H in a slab of width 1.6: a two-sided bound from Temple's inequality, and the terms that raise the lower bound

An electron moves at distance r from a nucleus of charge 1 fixed at the origin. A hard wall confines it to −0.8 ≤ z ≤ 0.8. E is the ground-state energy. In atomic units
  H = −∇²/2 + V, with V = −1/r.
The task is to bound E from both sides, without a basis set. Proved bounds are rounded outwards at each step, starting from unrounded values. The window and the final percentages come from the printed energies, and a number after “at most” is rounded up.

The configurations are |z| ≤ r with −0.8 ≤ z ≤ 0.8. The lowest state is unique and has no nodes, so it is a function of r and z that is even in z. With Δ = ∇²,
  |∇r|² = 1, |∇z|² = 1, ∇r·∇z = z/r, Δr = 2/r, Δz = 0.

Let E₁ be the next level among states of this form, or the start of their continuum if there is none. On these states (H − E)(H − E₁) ≥ 0, as no level lies between. For a trial state with mean ⟨H⟩ < E₁ and variance σ² = ⟨H²⟩ − ⟨H⟩², that gives
  ⟨H⟩ − σ²/(E₁ − ⟨H⟩) ≤ E ≤ ⟨H⟩ (Temple's inequality).
E₁ may be replaced by a proved lower bound that is still above ⟨H⟩, but not by a variational estimate, which is too high. So first bound E₁ from below.

Share the kinetic energy between K = −κ∇²/2 − 1/r and L = −η²∇²/2, with κ + η² = 1.
Take K first, without the wall. This is hydrogen-like, with levels −1/(2κn²), and among all states with this angular momentum about the axis there is one with n = 1 below those with n = 2. So its two lowest levels are at least K₀ = −1/(2κ) and K₁ = −1/(8κ).
Now take L. Motion along the walls is free, so the spectrum is continuous from its lowest point, and motion between them costs at least η²π²/5.12, where π² > 9.86. So its two lowest levels are at least L₀ = 1.925η² and L₁ = 1.925η².
By Weyl's inequality, E₁ is at least K₁ + L₀ and at least K₀ + L₁. Scan η from 0 to 0.95 in steps of 0.05. Some of the results, including the best, are:
  η | K₁ + L₀ | K₀ + L₁
  0 | −0.125 | −0.500
  0.3 | 0.035 | −0.377
  0.6 | 0.497 | −0.089
  0.9 | 0.901 | −1.073
  0.85 | 0.940 | −0.411
The best is η = 0.85, which proves E₁ ≥ 0.940.

Another way is to use 1/r ≤ 1/ρ, where ρ is the distance from the axis. The motions along and across the axis then separate. Across it, there is a two-dimensional hydrogen-like atom, with levels −1/(2n²), and with this angular momentum the lowest two have n = 1/2 and 3/2, and are −2 and −2/9. Along it, the levels between the walls are at least j²π²/5.12, and as π² > 9.86, those with j = 1 and 3 are at least 1.925 and 17.33. Exciting one or the other gives at least 1.702 or 15.330, which proves E₁ ≥ 1.702.

The better of these is E₁ ≥ 1.702. Now take ψ = wP exp(−S), where w = 0.64 − z² vanishes on the wall. For any function g,
  H(g exp(−S)) = (Wg + ∇S·∇g − Δg/2) exp(−S), with W = V + ΔS/2 − |∇S|²/2.
The variance is the mean square of Hψ/ψ − ⟨H⟩, the deviation of the local energy. Each round shows how much of it lies in a few regions, but chooses its term by scanning a fixed list of 12 terms for P and 2 for S. A constant in a denominator is tried at two values, and the better is used. Terms are ranked by the lower bound that they give. The best term, one of the next four, the one with the lowest ⟨H⟩ and a few drawn at random are shortlisted and optimized more thoroughly, and the best of them is kept. A large variational calculation, which is no part of the proof, is done first to set the regions and the constants, to measure gains and to judge when to stop.
The tables below are only computed. Those of the shortlists use unrounded values, and leave out near-ties with the best. For each state that is kept, P is optimized again after S is rounded, and ⟨H⟩ and σ² are enclosed by quadrature with rigorous error bounds.

Start with S = 0.96r and P = 1.
Then ⟨H⟩ ≈ 0.9604 and σ² ≤ 0.142. Temple's correction is at most 0.142/0.741 ≤ 0.192, which proves 0.768 ≤ E ≤ 0.961.

Round 1. Of four regions, which may overlap, those with the most variance are:
  region | probability | share of σ² | mean deviation there
  r < 0.31 | 6% | 4% | −0.25
  r > 1.7 | 18% | 32% | 0.30
  |z| > 0.5 | 8% | 64% | −0.1
With all the parameters optimized again for each shortlisted term:
  term | its coefficient | ⟨H⟩ | σ² | lower bound
  r²z² in P | −0.019 | 0.9726 | 0.122 | 0.806
  z² in S | no gain (meaning under about 1% of what is left to gain)
  r³ in P | −0.010 | 0.9521 | 0.126 | 0.784
  rz² in P | −0.046 | 0.9812 | 0.135 | 0.793
  z⁴ in P | no gain
  z²/(0.5 + r) in P | 0.20 | 0.9366 | 0.105 | 0.800
Keep r²z² in P, although z²/(0.5 + r) in P gives a lower ⟨H⟩. Rounded, S = 0.9r and P = 1 − 0.02r²z².
Then ⟨H⟩ ≈ 0.9763 and σ² ≤ 0.125. Temple's correction is at most 0.125/0.725 ≤ 0.173, which proves 0.803 ≤ E ≤ 0.977.

Round 2. Of four regions, which may overlap, those with the most variance are:
  region | probability | share of σ² | mean deviation there
  r < 0.31 | 5% | 15% | −0.50
  r > 1.7 | 21% | 22% | 0.31
  |z| > 0.5 | 8% | 42% | −0.16
With all the parameters optimized again for each shortlisted term:
  term | its coefficient | ⟨H⟩ | σ² | lower bound
  r² in P | 0.15 | 1.0799 | 0.156 | 0.829
  z²/r in P | 0.12 | 0.9432 | 0.0736 | 0.846
  rz² in P | 0.045 | 0.9632 | 0.114 | 0.809
  z²/(0.5 + r) in P | 0.31 | 0.9331 | 0.0534 | 0.864
Keep z²/(0.5 + r) in P. Rounded, S = 1.05r and P = 1 − 0.04r²z² + 0.3z²/(0.5 + r).
Then ⟨H⟩ ≈ 0.93333 and σ² ≤ 0.0546. Temple's correction is at most 0.0546/0.768 ≤ 0.0711, which proves 0.8622 ≤ E ≤ 0.9334.

Round 3. Of four regions, which may overlap, those with the most variance are:
  region | probability | share of σ² | mean deviation there
  r > 1.7 | 14% | 35% | 0.24
  |z| < 0.031 | 8% | 4% | −0.01
  |z| > 0.5 | 8% | 62% | 0.01
With all the parameters optimized again for each shortlisted term:
  term | its coefficient | ⟨H⟩ | σ² | lower bound
  1/(0.5 + r²) in P | −0.033 | 0.9312 | 0.0501 | 0.866
  r in P | 0.32 | 0.9233 | 0.0329 | 0.881
  r² in P | no gain
  r² in S | 0.098 | 0.9173 | 0.0253 | 0.885
Keep r² in S. Rounded, S = 1.01r + 0.1r² and P = 1 − 0.04r²z² + 0.44z²/(0.5 + r).
Then ⟨H⟩ ≈ 0.91726 and σ² ≤ 0.0254. Temple's correction is at most 0.0254/0.784 ≤ 0.0324, which proves 0.8848 ≤ E ≤ 0.9173.

Round 4. Of four regions, which may overlap, those with the most variance are:
  region | probability | share of σ² | mean deviation there
  r < 0.31 | 8% | 4% | −0.08
  r > 1.7 | 7% | 9% | −0.04
  |z| > 0.5 | 8% | 79% | −0.01
With all the parameters optimized again for each shortlisted term:
  term | its coefficient | ⟨H⟩ | σ² | lower bound
  r in P | no gain
  z² in S | −0.19 | 0.92148 | 0.0234 | 0.8915
  z⁴ in P | 0.13 | 0.92003 | 0.0194 | 0.8953
  rz² in P | no gain
Keep z⁴ in P. Rounded, S = r + 0.15r² and P = 1 − 0.06r²z² + 0.45z²/(0.5 + r) + 0.14z⁴.
Then ⟨H⟩ ≈ 0.92024 and σ² ≤ 0.0197. Temple's correction is at most 0.0197/0.781 ≤ 0.0253, which proves 0.8949 ≤ E ≤ 0.9203.

Round 5. Of four regions, which may overlap, those with the most variance are:
  region | probability | share of σ² | mean deviation there
  r < 0.31 | 9% | 3% | −0.015
  r > 1.7 | 5% | 34% | −0.24
  |z| > 0.5 | 7% | 71% | −0.03
With all the parameters optimized again for each shortlisted term:
  term | its coefficient | ⟨H⟩ | σ² | lower bound
  r in P | 0.27 | 0.91754 | 0.0157 | 0.8976
  1/(2 + r²) in P | −0.23 | 0.92135 | 0.0194 | 0.8965
  r² in P | 0.13 | 0.92052 | 0.0159 | 0.9002
  rz² in P | −0.097 | 0.91776 | 0.0170 | 0.8961
  r³ in P | 0.059 | 0.91616 | 0.0128 | 0.8999
  z² in S | −0.079 | 0.92167 | 0.0201 | 0.8959
Keep r² in P, although r³ in P gives a lower ⟨H⟩. Rounded, S = 1.02r + 0.24r² and P = 1 − 0.08r²z² + 0.45z²/(0.5 + r) + 0.2z⁴ + 0.13r².
Then ⟨H⟩ ≈ 0.92049 and σ² ≤ 0.0160. Temple's correction is at most 0.0160/0.781 ≤ 0.0205, which proves 0.8999 ≤ E ≤ 0.9205.
In one more round, the best term closes less than a fifth of the gap from the last table's best bound to the large calculation's E, so stop here.

The best of these bounds are 0.8999 ≤ E ≤ 0.9173. The window is 0.017 wide. The large variational calculation gives E ≈ 0.9155 and E₁ ≤ 1.762 (computed). So 90% of the window lies below E, and a better bound on E₁ could cut Temple's correction by at most 8%.